A correlation in the repulsive lattice gas on the square-kagome lattice

The infinite square-kagome lattice has sites A to F in each cell (x,y). The bonds are A–B, A–C, A–D, A–F(0,−1), B–C(1,0), B–E, B–F(0,−1), C–D, C–E(−1,0), D–E, D–F, E–F and their translates, where a bare letter means cell 0. Each site holds n = 0 or 1 particles. The Boltzmann weight has a factor (1/3)^(nᵢnⱼ) for each bond and 3^nᵢ for each site. Bound ⟨nᵢnⱼ⟩ on sites C and D, averaged over the lattice's symmetries, in any periodic Gibbs state.

Bounds are rounded outwards (lower ones down, upper ones up), and the gaps between them come from the printed numbers.

Averaging over lattice symmetries keeps a state Gibbs. In a Gibbs state any finite set of free sites has Boltzmann probabilities given its boundary (the Dobrushin–Lanford–Ruelle equations), but the boundary's distribution is unknown. So any quantity's average lies between its least and greatest conditional mean, and terms that average to zero by symmetry may be added to it first. The tables give these conditional means, with one boundary state for each distinct row of means, and in each ⟨X⟩ is the wanted average.

Let site 0 = C be free, with the boundary 1 = A, 2 = B(−1,0), 3 = D, 4 = E(−1,0). Take X = (n₀n₁ + n₀n₂ + n₀n₃ + n₀n₄)/4.
boundary | odds 0:1 | X
0000 | 1:3 | 0
0001 | 1:1 | 1/8
0111 | 9:1 | 3/40
1111 | 27:1 | 1/28
X is least at 0000, so ⟨X⟩ ≥ 0. X is greatest at 0001, so ⟨X⟩ ≤ 1/8.

Let sites 0 = A and 1 = C be free, with the boundary 2 = B, 3 = D, 4 = F(0,−1), 5 = B(−1,0), 6 = E(−1,0). Take X = n₀n₁, Y = (n₀n₄ + n₁n₃ + n₁n₅ + n₁n₆ + n₂n₄)/5, V = n₁n₃ and W = n₂n₄. By symmetry ⟨X⟩ = ⟨Y⟩ and ⟨V⟩ = ⟨W⟩.
boundary | odds 00:01:10:11 | X | Y | V | W | X − (11/15)(X − Y) + (12/85)(V − W) | X − (5/9)(X − Y) + (1/11)(V − W)
00000 | 1:3:3:3 | 3/10 | 0 | 0 | 0 | 0.080 | 2/15
00001 | 1:1:3:1 | 1/6 | 1/15 | 0 | 0 | 0.093 | 0.111
00011 | 3:1:9:1 | 1/14 | 2/35 | 0 | 0 | 0.061 | 0.063
00101 | 3:3:3:1 | 1/10 | 4/25 | 0 | 0 | 0.144 | 2/15
00111 | 9:3:9:1 | 1/22 | 9/55 | 0 | 0 | 0.132 | 0.111
01000 | 3:3:3:1 | 1/10 | 2/25 | 2/5 | 0 | 0.142 | 0.125
01001 | 9:3:9:1 | 1/22 | 4/55 | 2/11 | 0 | 0.091 | 0.077
01011 | 27:3:27:1 | 1/58 | 6/145 | 2/29 | 0 | 0.045 | 0.037
01100 | 9:9:3:1 | 1/22 | 7/55 | 5/11 | 0 | 0.170 | 0.132
01101 | 27:9:9:1 | 1/46 | 3/23 | 5/23 | 0 | 0.132 | 0.102
01111 | 81:9:27:1 | 1/118 | 29/295 | 5/59 | 0 | 0.086 | 0.066
10000 | 1:3:1:1 | 1/6 | 0 | 0 | 0 | 2/45 | 0.074
10001 | 3:3:3:1 | 1/10 | 2/25 | 0 | 0 | 0.085 | 0.089
10011 | 9:3:9:1 | 1/22 | 4/55 | 0 | 0 | 0.065 | 0.061
10100 | 3:9:1:1 | 1/14 | 8/35 | 0 | 1 | 0.045 | 0.068
10101 | 9:9:3:1 | 1/22 | 18/55 | 0 | 1 | 0.111 | 0.111
10111 | 27:9:9:1 | 1/46 | 38/115 | 0 | 1 | 0.107 | 0.102
11000 | 9:9:3:1 | 1/22 | 1/11 | 5/11 | 0 | 0.143 | 0.112
11001 | 27:9:9:1 | 1/46 | 2/23 | 5/23 | 0 | 0.100 | 0.078
11011 | 81:9:27:1 | 1/118 | 3/59 | 5/59 | 0 | 0.052 | 0.040
11100 | 27:27:3:1 | 1/58 | 9/29 | 14/29 | 1 | 0.159 | 0.133
11101 | 81:27:9:1 | 1/118 | 92/295 | 14/59 | 1 | 0.123 | 0.108
11111 | 243:27:27:1 | 1/298 | 41/149 | 14/149 | 1 | 0.075 | 0.072
X − (11/15)(X − Y) + (12/85)(V − W) is least at 10000, so ⟨X⟩ ≥ 2/45. X − (5/9)(X − Y) + (1/11)(V − W) is greatest at 00000 and 00101, so ⟨X⟩ ≤ 2/15.

Let sites 0 = B(−1,0), 1 = A and 2 = C be free, with the boundary 3 = A(−1,0), 4 = E(−1,0), 5 = F(−1,−1), 6 = B, 7 = D, 8 = F(0,−1). Take X = (n₀n₂ + n₁n₂)/2, Y = (n₂n₄ + n₂n₇)/2 and V = (n₃n₅ + n₆n₈)/2. By symmetry ⟨X⟩ = ⟨Y⟩ and ⟨Y⟩ = ⟨V⟩.
boundary | X | Y | V | X − (14/29)(X − Y) − (3/77)(Y − V) | X − (5/11)(X − Y) + (1/115)(Y − V)
000000 | 3/14 | 0 | 0 | 0.111 | 9/77
000001 | 3/16 | 0 | 0 | 0.097 | 0.102
000010 | 3/32 | 1/8 | 0 | 0.104 | 0.109
000011 | 3/34 | 5/34 | 0 | 0.111 | 0.116
000101 | 1/6 | 0 | 1/2 | 0.106 | 0.087
000111 | 15/176 | 7/44 | 1/2 | 0.134 | 0.116
001001 | 1/7 | 0 | 0 | 15/203 | 0.078
001010 | 1/13 | 2/13 | 0 | 0.108 | 0.113
001011 | 1/16 | 5/28 | 0 | 0.112 | 0.1168
001101 | 7/64 | 0 | 1/2 | 0.076 | 0.055
001111 | 4/73 | 14/73 | 1/2 | 0.133 | 0.114
010010 | 1/31 | 4/31 | 0 | 0.074 | 0.077
010011 | 7/256 | 5/32 | 0 | 0.083 | 0.087
010101 | 1/16 | 5/28 | 1/2 | 0.131 | 0.112
010111 | 4/163 | 28/163 | 1/2 | 0.108 | 0.089
011011 | 5/266 | 25/133 | 0 | 0.093 | 0.097
011101 | 5/122 | 25/122 | 1/2 | 0.132 | 0.113
011111 | 19/1360 | 7/34 | 1/2 | 0.118 | 0.099
101101 | 5/74 | 0 | 1 | 0.074 | 0.028
101111 | 19/640 | 7/32 | 1 | 0.151 | 0.109
111111 | 7/871 | 196/871 | 1 | 0.143 | 0.100
X − (14/29)(X − Y) − (3/77)(Y − V) is least at 001001, so ⟨X⟩ ≥ 15/203. X − (5/11)(X − Y) + (1/115)(Y − V) is greatest at 000000, so ⟨X⟩ ≤ 9/77.

Using every such identity gives a linear program for the boundary states' probabilities. Each row below adds one set of free sites, which replaces any that it contains. Gaps are relative to |⟨nᵢnⱼ⟩|, which is 0.102 at the last row's midpoint.
region added | unknowns | ⟨nᵢnⱼ⟩ ≥ | ⟨nᵢnⱼ⟩ ≤ | gap | time
each single site | 17 | 0.074 | 0.125 | 50% | 0.01 s
A, C | 32 | 0.089 | 0.113 | 24% | 0.01 s
A, B | 52 | 0.094 | 0.112 | 18% | 0.02 s
A, B, D | 52 | 0.094 | 0.112 | 18% | 0.02 s
B(−1,0), A, C | 56 | 0.096 | 0.108 | 12% | 0.02 s
A, B, D, E | 42 | 0.096 | 0.108 | 12% | 0.01 s
A, B, C, D, E | 56 | 0.0976 | 0.1064 | 8.6% | 0.02 s
A, B, C, D, E, C(1,0) | 60 | 0.0981 | 0.1061 | 7.8% | 0.02 s
F(0,−1), A, B, C, D, E, C(1,0) | 108 | 0.0999 | 0.1036 | 3.6% | 0.09 s
A, B, D, E, A(1,0), B(1,0), C(1,0), D(1,0) | 200 | 0.1005 | 0.1026 | 2.1% | 0.5 s

In row 9, the range is [0.0291, 0.1923] from one region and its own symmetries alone, [0.0978, 0.1125] with identities between single sites and [0.0998, 0.1036] with those between pairs. With the weight (1/3)^(nᵢnⱼ) changed to w^(nᵢnⱼ), row 9 gives [0.0310, 0.0359] at w = 1/8, [0.0535, 0.0582] at w = 1/5, [0.1755, 0.1778] at w = 1/2 and [0.2795, 0.2803] at w = 2/3.